The lowest [3,1]S level of four electrons on a many-valley donor of charge 6: Temple's bound with correlated Gaussians

In an isotropic effective-mass model, four electrons with spin and valley labels are bound to a fixed charge Z = 6. In the continuum and in effective hartree, H = Σᵢ(pᵢ²/2 − 6/rᵢ) + Σᵢ<ⱼ 1/rᵢⱼ. The sector [3,1]S has an orbital function of Young symmetry [3,1] (three electrons can share an orbital, but not four), L = 0 and even parity, with multiplets at E₁ ≤ E₂ ≤ …. Enclose E₁.

Bounds and ranges are rounded outwards (lower ends down, upper ends up), with c, η and U − E₁ rounded up, and ρ − U and ρ − E₁ down. The tables' gaps and shares come from the printed numbers.

Without repulsion [3,1]S begins with 1s³2s at −58.5; 1s³3s at −56. With hydrogenic orbitals of charge ζ, the repulsion in 1s³2s [3,1]S is, in Slater integrals, 3F⁰(1s,1s) + 3F⁰(1s,2s) − G⁰(1s,2s) = (15/8 + 17/27 − 16/729)ζ ≤ 2.4827ζ. So E₁ ≤ (13/8)(ζ² − 12ζ) + 2.4827ζ, or −44.552 at ζ = 5.24. Temple's inequality needs a proved ρ ≤ E₂ above the trial energy U, and −56 falls 11 short of this one. Bazley's inequality 1/r₁₂ ≥ P(P r₁₂ P)⁻¹P gives solvable Hamiltonians below H, where P projects on pairs from a set of hydrogenic and compact Slater-type orbitals. All omitted orbitals of each l are lowered to the first of them (marked ≥) and feel no repulsion, so the lowest state that uses one is infinitely degenerate, and caps every bound.
orbitals | states | cap (core + omitted orbitals) | E₁ ≥ | E₂ ≥
no repulsion | – | – | −58.5 | −56
1s–3s | 15 | [3]S + ≥4s at −46.641 | −47.131 | −46.641
1s–5s | 105 | [3]S + ≥6s at −45.987 | −47.098 | −46.115
1s–5s + 2 compact | 246 | [3]S + ≥6s at −44.796 | −45.888 | −44.922
1s–5s + 5 compact | 673 | [3]S + ≥6s at −44.385 | −45.452 | −44.505
1s–5s + 9 compact | 2120 | [3]S + ≥6s at −44.256 | −45.296 | −44.369
1s–5s + 25 compact | 49760 | [3]S + ≥6s at −44.157 | −45.152 | −44.257
We take ρ = −44.257.

Let ψ be a normalized sum of Gaussians exp(−Σ aᵢⱼ rᵢ·rⱼ), projected on [3,1]S. Put U = ⟨H⟩, R = (H − U)ψ and σ = ‖R‖. No spectrum lies between E₁ and ρ, so ⟨(H − E₁)(H − ρ)⟩ ≥ 0, which is Temple's E₁ ≥ U − σ²/(ρ − U). Gaussians lack cusps, so it can pay to discount R at high momenta. Inserting a weight 1/(H + c) > 0 replaces σ² by (ρ + c)⟨R,(H + c)⁻¹R⟩. Split H into kinetic and potential energy, T + V. In this sector H ≥ −45.152, so a dilation gives 0.88T + V ≥ −45.152/0.88. Hence H + c ≥ 0.12(T + 4) for c = 51.79 ≥ 0.12 × 4 + 45.152/0.88. As (ρ + c)/0.12 ≤ 62.8, the weighted bound is E₁ ≥ U − 62.8η/(ρ − U), for any η ≥ ⟨R,(T + 4)⁻¹R⟩. In ball arithmetic, with gaps relative to a binding energy of about 1.48:
Gaussians | U | ρ − U | σ² | Temple | η | weighted | its gap | seconds
1 | −41.53 | not positive | 986 | no bound | 3.41 | no bound | – | 0.05
8 | −44.961 | 0.704 | 299 | −470 | 0.0618 | −50.48 | 373% | 0.7
30 | −45.0264 | 0.769 | 108 | −186 | 0.00483 | −45.421 | 27% | 3.9
80 | −45.03116 | 0.774 | 37.1 | −93.0 | 4.47×10⁻⁴ | −45.0675 | 2.5% | 17
200 | −45.031568 | 0.774 | 10.5 | −58.6 | 3.51×10⁻⁵ | −45.03442 | 0.19% | 90
450 | −45.0315986 | 0.774 | 4.00 | −50.20 | 3.43×10⁻⁶ | −45.031877 | 0.019% | 410

To get η, use 1/(T + 4) ≤ 2.61 Σ t·exp(−tT) over t = 0.1, 0.01, …. For three of the bases, here is ⟨R,exp(−tT)R⟩ with its rounded share of the sum. At all smaller t it's replaced by σ².
t | eight Gaussians | 80 Gaussians | 450 Gaussians
0.1 | 0.0286 (12%) | 7.56×10⁻⁵ (4.4%) | 4.14×10⁻⁷ (3.2%)
0.01 | 0.664 (28%) | 0.00405 (24%) | 3.45×10⁻⁵ (26%)
0.001 | 7.80 (33%) | 0.0590 (35%) | 4.68×10⁻⁴ (36%)
10⁻⁴ | 43.9 (19%) | 0.367 (21%) | 0.00250 (19%)
10⁻⁵ | 162 (6.9%) | 1.63 (9.5%) | 0.0103 (7.8%)
10⁻⁶ | – | 6.73 (3.9%) | 0.0432 (3.3%)
10⁻⁷ | – | – | 0.172 (1.3%)
the rest | 299 (1.4%) | 37.1 (2.4%) | 4.00 (3.4%)

The last bound loses 62.8 × 3.43×10⁻⁶/0.774 = 2.78×10⁻⁴, where Temple's loses 4.00/0.774 = 5.17. Down the ladder the residual's effective kinetic energy σ²/η runs 290, 4800, 22000, 83000, 300000, 1.2×10⁶, against ⟨T⟩ ≈ 45.0. The earlier U lie 1.0, 1.1, 1.1, 0.98 and 0.87 times their η above the last U, whereas the bound has to allow for an error of 81.1η. The weighted bound first beats the comparison's −45.152 at 80 Gaussians. With ρ = −56, −46.641 or −46.115 there would be no bound. Choosing the share of T and c afresh, the last gap would be 0.12% with ρ = −44.922, 0.027% with ρ = −44.505, 0.022% with ρ = −44.369 and 0.017% if ρ reached −44.146, a separate upper bound on E₂.

Thus −45.031877 ≤ E₁ ≤ −45.0315986, with the lower bound from the weighted column at 450 Gaussians. The [3,1]S continuum starts at the lowest [3]S level of three electrons, which a separate calculation puts in [−43.55163, −43.55161]. So E₁ is bound by 1.47996 to 1.48027. By Eckart, at most (U − E₁)/(ρ − E₁) ≤ 2.79×10⁻⁴/0.774 ≤ 3.7×10⁻⁴ of ψ's weight is in other levels. Uncertified, ψ has ⟨rᵢ⟩ = 0.5996, ⟨rᵢⱼ⟩ = 0.9998, ⟨1/rᵢ⟩ = 4.2532 and ⟨1/rᵢⱼ⟩ = 2.002, so ⟨V⟩ = −24 × 4.2532 + 6 × 2.002 ≈ −90.06.

The same method at other charges:
Z | ρ without repulsion | ρ with Bazley's | Gaussians | U | η | weighted
4 | −24.889 | −17.438 | 450 | −17.5164203 | 2.49×10⁻⁶ | −17.517212
10 | −155.56 | −135.27 | 450 | −139.0920678 | 8.30×10⁻⁶ | −139.092572
18 | −504 | −466.61 | 450 | −483.226605 | 2.25×10⁻⁵ | −483.227592